How low can the lattice energy of rigid-ion Rb₄Br₂O be, over all crystal structures?

Ions are modelled as classical hard spheres with central point charges: Rb⁺ of radius 1.5 Å, Br⁻ of radius 1.95 Å and O²⁻ of radius 1.4 Å. Two ions that don't overlap have the energy Z_i Z_j/r, with r in Å, so the unit is e²/(4πε₀ Å), about 14.4 eV. The radii only define a model, which needn't reproduce a real compound. Bound E₀, the infimum of the Ewald energy per formula unit over all periodic arrangements with the composition Rb₄Br₂O, at any density and with any cell.

Bounds are rounded outwards (lower ones down, upper ones up), and the separate crystals' energies up. Gaps come from the printed bounds, as does the final percentage saved, which is rounded up.

Onsager spreads each charge over its ion's surface. By Newton's theorem no pair energy changes, and the total with the self-energies Z²/(2R) is a nonnegative field energy. So E₀ ≥ −(4/1.5 + 2/1.95 + 4/1.4)/2 ≈ −(2.6667 + 1.0256 + 2.8571)/2 ≥ −3.275. Shells of like sign may overlap, since that only lowers their repulsion. So the cations' shells can grow by δ if the anions' shrink by δ. The best δ solves 4/(1.5 + δ)² = 2/(1.95 − δ)² + 4/(1.4 − δ)², and δ = −0.14 gives E₀ ≥ −(4/1.36 + 2/2.09 + 4/1.54)/2 ≈ −(2.9412 + 0.9569 + 2.5974)/2 ≥ −3.248.

The contact distances are Rb–Rb 3, Rb–Br 3.45, Rb–O 2.9, Br–Br 3.9, Br–O 3.35, O–O 2.8, and the radius ratios are 0.77 and 1.07. Each structure type (or its antitype) below has its free parameters tuned within a range and is shrunk until ions touch. Only the nearest shells are listed.
type | Br around Rb | O around Rb | touching, to 0.5% | volume (Å³) | E, at most
K₂NiF₄ (c/a = 3.02) | 0.5 at 3.45, 2 at 3.77 | 1.5 at 2.90–2.91, 4 at 6.49 | Rb–Br, Rb–O | 295 | −2.605
spinel | 3 at 3.47, 3 at 5.92 | 1 at 2.90, 3 at 5.68 | Rb–O | 323 | −2.542
The first is I4/mmm with a = 5.805 and c/a = 3.017, Br at (0, 0, 0.363), O at (0, 0, 0), Rb at (0, 1/2, 0) and (0, 0, 0.166). Separate crystals, 2 RbBr (CsCl type, −0.5109 each) + Rb₂O (fluorite type, −1.7375), give −2.759, which is lower.
The K₂NiF₄ type lies 0.643 above the better smearing bound. No shells overlap in it, so all of that is field energy.

More generally, replace each pair energy by a smooth h_ij(r) that is no larger beyond contact. If the matrix of Fourier transforms ĥ_ij(k) is positive semidefinite, the sum of h over all pairs and self-pairs is a sum of squares over k, so E₀ ≥ −[4h_RbRb(0) + 2h_BrBr(0) + h_OO(0)]/2. A semidefinite program takes h_ij as a Gaussian-smoothed pair energy plus a polynomial in r² times a Gaussian, and interval arithmetic verifies it. Its dual is the relaxed optimum, a set of neighbour shells (uncertified, and counted only above 0.02 neighbours) that no crystal need have. Gaps are relative to the best lattice energy found.
method | Br touching Rb | O touching Rb | h_RbRb(0), h_BrBr(0), h_OO(0) | lower bound | gap | seconds (per Gaussian width)
ionic radii | – | – | 0.6667, 0.5128, 2.8571 | −3.275 | 19% | –
shifted radii | – | – | 0.7353, 0.4785, 2.5974 | −3.248 | 18% | –
degree 3 | 4.15 | 3.54 | 0.658, 0.480, 2.388 | −2.990 | 8.4% | 1.1
degree 7 | 2.55 | 3.29 | 0.6513, 0.4349, 2.3454 | −2.911 | 5.5% | 1.3
degree 15 | 2.58 | 3.25 | 0.6481, 0.4345, 2.3432 | −2.903 | 5.2% | 3.3
degree 23 | 2.58 | 3.25 | 0.6481, 0.4345, 2.3428 | −2.903 | 5.2% | 6.1
So −2.903 ≤ E₀ ≤ −2.759.

nearest shells | relaxed optimum | K₂NiF₄ type
Rb around Rb | 9.57 at 3.58, 16 at 5.43 | 6 at 4.10–4.11, 2 at 5.05
Br around Rb | 2.58 at 3.45, 7.07 at 6.25 | 0.5 at 3.45, 2 at 3.77
O around Rb | 3.25 at 2.90, 9.27 at 5.60 | 1.5 at 2.90–2.91, 4 at 6.49
Br around Br | 0.71 at 7.00, 11.3 at 8.50 | 1 at 4.80, 4 at 5.70
O around Br | 4.18 at 4.61, 3.1 at 6.35 | 4 at 4.75, 1 at 6.36
O around O | 8.1 at 3.95, 7.79 at 5.71 | 4 at 5.80, 4 at 8.21
Without the hard cores between like charges, the gap grows by less than a hundredth of itself.

So forming Rb₄Br₂O from the separate crystals above can save at most 5.3% of their lattice energy.